Quantum bond vibrations in a C₁₅H₉ skeleton with one five-membered ring and three six-membered rings

In a Su–Schrieffer–Heeger model without Coulomb terms, 15 π electrons in all, each of spin ½, move on 15 carbon atoms, bonded along 1–2–3–4–5–6–7–8–9–10–11–12–13–14–6, 1–15–9, 3–8, 7–12. The one-electron matrix h has −t on each of the 18 bonds, and each t is the coordinate of its own untruncated oscillator, with the potential (t − 1)²/κ and the quantum ω. In units of an unstrained bond's hopping, κ = 0.6 and ω = 0.05. Enclose the ground energy E, counted from the free oscillators' zero-point energy.

Bounds are rounded outwards (lower ones down, upper ones up), and both terms of a bond's energy are rounded so as to lower it. The tables' gaps come from the printed numbers.

At t = 1, det(x + h) = (x − 1)(x + 1)(x − 2)(x⁶ + x⁵ − 5x⁴ − 4x³ + 6x² + 3x − 1)(x⁶ + x⁵ − 9x⁴ − 8x³ + 18x² + 9x − 9). The occupied Hückel levels are −2.547, −2.000, −1.771, −1.234, −1.136, −1.000, −0.593, −0.241, the last singly, which before rounding give −20.804. A Lewis structure that doubles 1–15, 3–8, 4–5, 6–7, 9–10, 11–12, 13–14, at t = 1.6, gives E ≤ −7·2.6 = −18.2.

At any geometry the electrons' energy is at least −tr|X|, with X = h − μ, and tr|X| ≤ tr(A + XA⁻¹X)/2 for every matrix A > 0. That is quadratic in the t's, so H lies above a set of softened harmonic oscillators. For μ = 0 and a diagonal A, each atom adds −A/2. A bond gains −ct², with c the mean of 1/A on its two atoms, and its ground energy is −c/(1 − κc) + (ω/2)(√(1 − κc) − 1).
A = 2.2, as in McClelland's bound, gives E ≥ −15·1.1 − 18(0.625 + 0.0037) = −27.8166. Better, take A = 2 on the nine atoms with two bonds and 2.4 on the six atoms with three bonds:
five bonds of type 2–2: c = 1/2, 1 − κc = 7/10, energy −0.7143 − 0.0041
eight bonds of type 2–3: c = 11/24, 1 − κc = 29/40, energy −0.6322 − 0.0038
five bonds of type 3–3: c = 5/12, 1 − κc = 3/4, energy −0.5556 − 0.0034
So E ≥ −(9·2 + 6·2.4)/2 − 5·0.7184 − 8·0.636 − 5·0.559 = −27.675.

From above, relaxing the bonds to t = 1 + κp, with p the bond order, moves the levels to −3.39, −2.68, −2.41, −1.72, −1.48, −1.39, −0.88, −0.29, at an elastic cost of 3.706. From the unrounded levels, that determinant gives E ≤ −24.498, and mixing in states with one phonon and one electron–hole pair gives E ≤ −24.527 (30 ms). The tables give upper minus lower bound relative to the upper bound's gain over Hückel, here 3.723. The choice A = |X|, with μ at the Fermi level, makes the inequality exact at one geometry, but here μ lies on the half-filled level, so |X| is singular. The first two rows are worked above, and the last bound is a separate certificate with a full matrix A.
A | E ≥ | gap
a number | −27.8166 | 88%
by number of bonds | −27.675 | 85%
optimized (30 ms) | −24.751 | 6.0%

The optimized A leaves frequencies of 0.31 to 0.86 times ω. Against the determinant it loses 0.253, 39% of that in the potential's minimum and 61% in zero-point energy, while the phonon admixture gains 0.029. Uncertified:
bonds | relaxed t | mean t in the lower bound
1–2, 1–15 | 1.40 | 1.40
2–3, 9–15 | 1.33 | 1.33
3–4, 7–8, 9–10 | 1.32 | 1.32
3–8, 8–9 | 1.32 | 1.31
4–5, 10–11 | 1.42 | 1.42
5–6, 11–12 | 1.36 | 1.35
6–7, 7–12 | 1.31 | 1.31
6–14, 12–13 | 1.25 | 1.26
13–14 | 1.49 | 1.48

one change | range of relaxed t | E ≥, optimized A | E ≤ | gap
ω = 0.03 | as above | −24.686 | −24.516 | 4.6%
ω = 0.3 | as above | −25.371 | −24.650 | 19%
ω = 0.5 | as above | −25.789 | −24.729 | 27%
ω = 1 | as above | −26.728 | −24.886 | 45%
κ = 0.1 | 1.05 to 1.08 | −21.492 | −21.424 | 11%
κ = 0.2 | 1.09 to 1.16 | −22.149 | −22.044 | 8.5%
κ = 0.3 | 1.13 to 1.24 | −22.802 | −22.665 | 7.4%
κ = 1.2 | 1.46 to 2.02 | −28.669 | −28.259 | 5.5%
κ = 1.5 | 1.54 to 2.29 | −30.655 | −30.130 | 5.6%